Five electrons on a sphere

Five electrons move on a continuous sphere of radius R = 1 bohr. In units of R and ħ²/mR², and with angular momenta l, H = Σ½lᵢ² + ΣV over ten pairs, with V = 1/r along the chord r. E is the lowest level of symmetry ²Sᵉ.

Bounds are rounded outwards (lower ones down, upper ones up). Gaps come from the printed numbers.

Shells l = 0, 1, 2, 3, … have energies 0, 1, 3, 6, … This symmetry first occurs in the configuration sp⁴, and has 1, 1, 1, 4, 2, 4, 6, … multiplets at kinetic energies 4, 5, 7, 8, 10, 11, 12, … So r ≤ 2 gives E ≥ 4 + 10 × 0.5 = 9.

In Legendre polynomials 1/r = ΣPₖ and r = 4/3 − (4/5)P₁ − (4/21)P₂ − … By exchange symmetry and angular momentum J, that state and the first of some other symmetries have these numbers of pairs.
pair | J | ⟨1/r⟩ = ⟨P₀⟩ + ⟨P₁⟩ + … | ⟨r⟩ | ²Sᵉ | ⁴Pᵉ | ²Pᵉ | ²Dᵉ
sp, antisymmetric | 1 | 1 − 1/3 = 2/3 | 8/5 | 3 | 7/2 | 2 | 3
sp, symmetric | 1 | 1 + 1/3 = 4/3 | 16/15 | 1 | 1/2 | 2 | 1
p², antisymmetric | 1 | 1 + 0 − 1/5 = 4/5 | 48/35 | 3 | 4 | 4 | 3
p², symmetric | 0 | 1 + 0 + 2/5 = 7/5 | 44/35 | 4/3 | 1/3 | 1/3 | 1/3
p², symmetric | 2 | 1 + 0 + 1/25 = 26/25 | 232/175 | 5/3 | 5/3 | 5/3 | 8/3
For ²Sᵉ, first order is 4 + 1 × (2.0000 + 1.3333 + 2.4000 + 1.8667 + 1.7333), so E ≤ 13.334. Bazley's V ≥ Π(ΠV⁻¹Π)⁻¹Π, with Π projecting on this configuration, puts 1/⟨r⟩ for ⟨1/r⟩, giving 4 + 1 × (1.8750 + 0.9375 + 2.1875 + 1.0606 + 1.2572) ≈ 11.318, but the untouched levels start at 5, so only that much is proved.

Projecting V + c on all products under a kinetic cut leaves the others above cut − 10c. For example 1/(V + 0.6) ≈ 0.714 − 0.277P₁ − 0.126P₂ − 0.0710P₃ − … Against Rayleigh–Ritz there, relative to the Coulomb shift 8.78:
cut | multiplets | c | lower | upper | gap | time
8 | 3 | 0 | 8.000 | 13.134 | 58% | 70 ms
12 | 13 | 0 | 12.000 | 12.893 | 10% | 0.30 s
16 | 34 | 0.3 | 12.409 | 12.786 | 4.3% | 0.84 s
19 | 71 | 0.6 | 12.441 | 12.779 | 3.8% | 2.9 s
At the last cut c = 0 would give 12.388. Altogether 12.441 ≤ E ≤ 12.779. In the trial state's main configurations, the projected (and trial) state has weight 0.882 (0.824) in sp⁴, 0.086 (0.116) in s²p²d, 0.027 (0.044) in sp²d², 0.002 (0.006) in p³df and 0.001 (0.003) in sp²f², and its pairs average P₁ ≈ −0.121 (−0.129), P₂ ≈ −0.007 (−0.015) and P₃ ≈ −0.013 (−0.020).

The same method encloses those other symmetries' lowest levels.
symmetry | first in | first order | lowest level | against E
⁴Pᵉ | sp⁴ | 4 + 1 × (2.3333 + 0.6667 + 3.2000 + 0.4667 + 1.7333) ≈ 12.400 | [11.84, 12.02] | 0.421 to 0.939 below
²Pᵉ | sp⁴ | 4 + 1 × (1.3333 + 2.6667 + 3.2000 + 0.4667 + 1.7333) ≈ 13.400 | [12.41, 12.70] | order undecided
²Dᵉ | sp⁴ | 4 + 1 × (2.0000 + 1.3333 + 2.4000 + 0.4667 + 2.7733) ≈ 12.973 | [12.13, 12.38] | 0.061 to 0.649 below